Classical Heisenberg spins on the two-sublattice honeycomb lattice, with J₁, J₂ and J₃

The infinite two-sublattice honeycomb lattice consists of the integer points (x, y) with x − y ≡ 1 (type A) or 2 (type B) mod 3, with metric R² = x² + xy + y². Each site has a classical unit vector S in three dimensions, and H = Σ J Sᵢ·Sⱼ, counting each pair once, with couplings labelled by symmetry class.

class | R² | example | pairs per site
1 | 1 | (1,0) to (0,1), A–B | 3/2
2 | 3 | (1,0) to (0,2), A–A | 3/2
3 | 4 | (1,0) to (−1,0), A–B | 3/2

Bound the ground-state energy per site, E₀, for (J₁, J₂, J₃) = (−10, 11, 2), (8, 2, −1), (3, 3, 2) and (−8, 6, 1).

Decimal bounds are rounded outwards (lower ones down, upper ones up). Gaps come from the printed bounds.

The Luttinger–Tisza method relaxes |S| = 1 on every site to ⟨|S|²⟩ = 1 on average. The energy is then a quadratic form in Fourier modes, so E₀ ≥ min λ(k), where λ is the lowest eigenvalue of Λ = ½ Σ J e^(ik·r), summed over the separations r from one sublattice to another. Here k·r = ux + vy, and the sublattices are those of (1,0) and (0,1). The nonzero upper entries are
Λ₁₁ = J₂(cos(2u−v) + cos(u+v) + cos(u−2v))
Λ₁₂ = (1/2)J₁(e^(iu) + e^(−iv) + e^(i(−u+v))) + (1/2)J₃(e^(i(2u−2v)) + e^(2iv) + e^(−2iu))

Symmetric points of the zone, with some exact eigenvalues, are:
k₁ = (0°, 0°)
k₂ = (120°, 0°): −3J₂/2, 0
k₃ = (120°, 60°)

For (−10, 11, 2), in terms of each class's mean C = ⟨Sᵢ·Sⱼ⟩, the energy per site is E = −15C₁ + (33/2)C₂ + 3C₃ ≥ −69/2. A squared sum of the spins a, b, c, … of a cluster is never negative, and averaging it over the cluster's symmetry images constrains these means. Brackets give the classes of its pairs. Elaborate squares can do better than simple ones, but are listed only where they match the best bound from λ.
On the centred triangle a (1,0), b (−1,1), c (0,1), d (0,2) [ac, bc, cd in class 1; ab, ad, bd in 2], ⟨|a + b − c + d|²⟩ = 4 − 6C₁ + 6C₂, so L₁ = 2 − 3C₁ + 3C₂ ≥ 0.
On the rectangle a (−2,0), b (1,0), c (−3,2), d (0,2) [ac, bd in 2; ab, cd in a further class 5, with R² = 9; ad, bc in a further class 6, with R² = 12], ⟨|b + d − a − c|²⟩ = 4 + 4C₂ − 4C₅ − 4C₆, so 1 + C₂ − C₅ − C₆ ≥ 0. On a (0,−1), b (1,0), c (−1,1), d (0,1), e (2,1), f (0,2), g (−2,3) [bd, cd, df in 1; ab, ac, bc, be, bf, cf, cg, ef, fg in 2; ad, de, dg in 3; af, bg, ce in 5; ae, ag, eg in 6], ⟨|a + b + c + 2d + e + f + g|²⟩ = 10 + 12C₁ + 18C₂ + 12C₃ + 6C₅ + 6C₆, so 5 + 6C₁ + 9C₂ + 6C₃ + 3C₅ + 3C₆ ≥ 0. Adding these two with weights 3 and 1 cancels C₅ and C₆ and leaves 8 + 6C₁ + 12C₂ + 6C₃ ≥ 0, or L₂ = 4 + 3C₁ + 6C₂ + 3C₃ ≥ 0. So E + 27/2 = (31/6)L₁ + (1/6)L₂ + (5/2)(1 + C₃) ≥ 0.
In floating point, λ = −3.9022, −33/2, −15.2082 at the symmetric points. The least found is −33/2, at k₂. That is weaker than the bound so far. The eigenvector at (120°, 0°) would need |S|² = (2, 0) on the sublattices.
Lyons and Kaplan fix ⟨|S|²⟩ on each type of site, so a shift of Λ’s diagonal that sums to zero costs unit spins nothing. Adding 11/2 on A and −11/2 on B lifts the least λ to −27/2, at k₃.
Collinear spins at azimuth k·r + φ on the site at r (one φ for each sublattice), with k = (−60°, 60°), φ = (0°, 60°), all at polar angle 90° (as whenever none is given), have C = (1/3, −1/3, −1) and E = −27/2. So E₀ = −27/2. Relative to the size of the upper bound, the gaps were 156% (bonds) and 0 (squares).

For (8, 2, −1), E = 12C₁ + 3C₂ − (3/2)C₃ ≥ −33/2.
On the sites of L₁, L₃ = ⟨|a + b + 2c + d|²⟩ = 7 + 12C₁ + 6C₂ ≥ 0.
On a (1,0), b (0,1), c (2,1), d (0,2) [ab, bd in 1; ac, ad, cd in 2; bc in 3], ⟨|a + b − c + d|²⟩ = 4 + 4C₁ − 2C₂ − 2C₃, so L₄ = 2 + 2C₁ − C₂ − C₃ ≥ 0. So E + 33/4 = (3/4)L₃ + (3/2)L₄ ≥ 0.
Here λ = −7.9202, −3, −6.5902 at the symmetric points. The least found is −7.9475, at k = (15.6°, −15.6°). A grid of N steps along each reciprocal period misses at most B(2π/N)²/8, where B sums bounds on Λ's second derivatives in those phases. With B = 16, the grids N = 8, 64, 8192 (refined only where needed, in interval arithmetic) have the least λ = −7.9474, −7.9474, −7.9475, and so prove E₀ ≥ −9.2, −7.967, −7.9476, in 0.3 s. The eigenvector there would need |S|² = (0.77, 1.23) on the sublattices.
Adding −149/100 on A and 149/100 on B lifts the least λ to −7.7669, at k = (50.4°, 25.2°). With B = 16, the grid N = 8192 has the least λ = −7.76688, and so proves E₀ ≥ −7.7669, in 0.1 s.
Coplanar spins with k = (50.5°, 25.2°), φ = (0°, −176.2°) have C = (−0.81500, 0.49743, −0.34725) and E ≤ −7.7668. So −7.7669 ≤ E₀ ≤ −7.7668. The gaps were 112% (bonds), 6.2% (squares), 2.3% (Luttinger–Tisza) and 0.0013% (Lyons–Kaplan, all from the grid and rounding).

For (3, 3, 2), E = (9/2)C₁ + (9/2)C₂ + 3C₃ ≥ −12.
On the sites of L₄, L₅ = ⟨|a + 2b + c + d|²⟩ = 7 + 8C₁ + 6C₂ + 4C₃ ≥ 0. So E + 93/20 = (3/10)L₂ + (9/20)L₅ + (3/10)(1 + C₃) ≥ 0.
Here λ = −4.2464, −9/2, −3.6213 at the symmetric points. The least found is −9/2, at k₂. With B = 58/3, the grids N = 8, 64, 8192 have the least λ = −4.2762, −4.4952, −4.5000, and so prove E₀ ≥ −5.8, −4.519, −4.5001. The eigenvector at (120°, 0°) would need |S|² = (2, 0) on the sublattices.
Adding 1/6 on A and −1/6 on B lifts the least λ to −13/3, at k₁ and k₂. With B = 58/3, the grid N = 8192 has the least λ = −13/3, and so proves E₀ ≥ −4.3334.
Collinear spins with k = (120°, 60°), φ = (0°, 60°) have C = (1/3, −1/3, −1) and E = −3. Noncoplanar spins with k = (120°, 0°), φ = (0°, 0°) and polar angles (56.3°, 180°) have C = (−0.554844, −0.038221, −0.554844) and E ≤ −4.3333. So −4.3334 ≤ E₀ ≤ −4.3333. The gaps were 177% (bonds), 7.3% (squares), 3.8% (Luttinger–Tisza) and 0.0023% (Lyons–Kaplan, all from the grid and rounding).

For (−8, 6, 1), E = −12C₁ + 9C₂ + (3/2)C₃ ≥ −45/2.
On the sites of L₄, L₆ = ⟨|2b + c − a − d|²⟩ = 7 − 8C₁ − 2C₂ + 4C₃ ≥ 0. So E + 44/5 = (16/5)L₁ + (3/10)L₆ + (3/10)(1 + C₃) ≥ 0.
Here λ = −4.8293, −9, −9.2650 at the symmetric points. The least found is −9.2650, at k₃. That is weaker than the bound so far. The eigenvector at (120°, 60°) would need |S|² = (1.48, 0.52) on the sublattices.
Adding 3 on A and −3 on B lifts the least λ to −17/2, at k₃. With B = 32, the grid N = 8192 has the least λ = −17/2, and so proves E₀ ≥ −8.5001.
Collinear spins with k = (180°, 0°), φ = (0°, 180°) have C = (1/3, −1/3, −1) and E = −17/2. So −8.5001 ≤ E₀ ≤ −17/2. The gaps were 165% (bonds), 3.5% (squares) and 0.0012% (Lyons–Kaplan, all from the grid and rounding).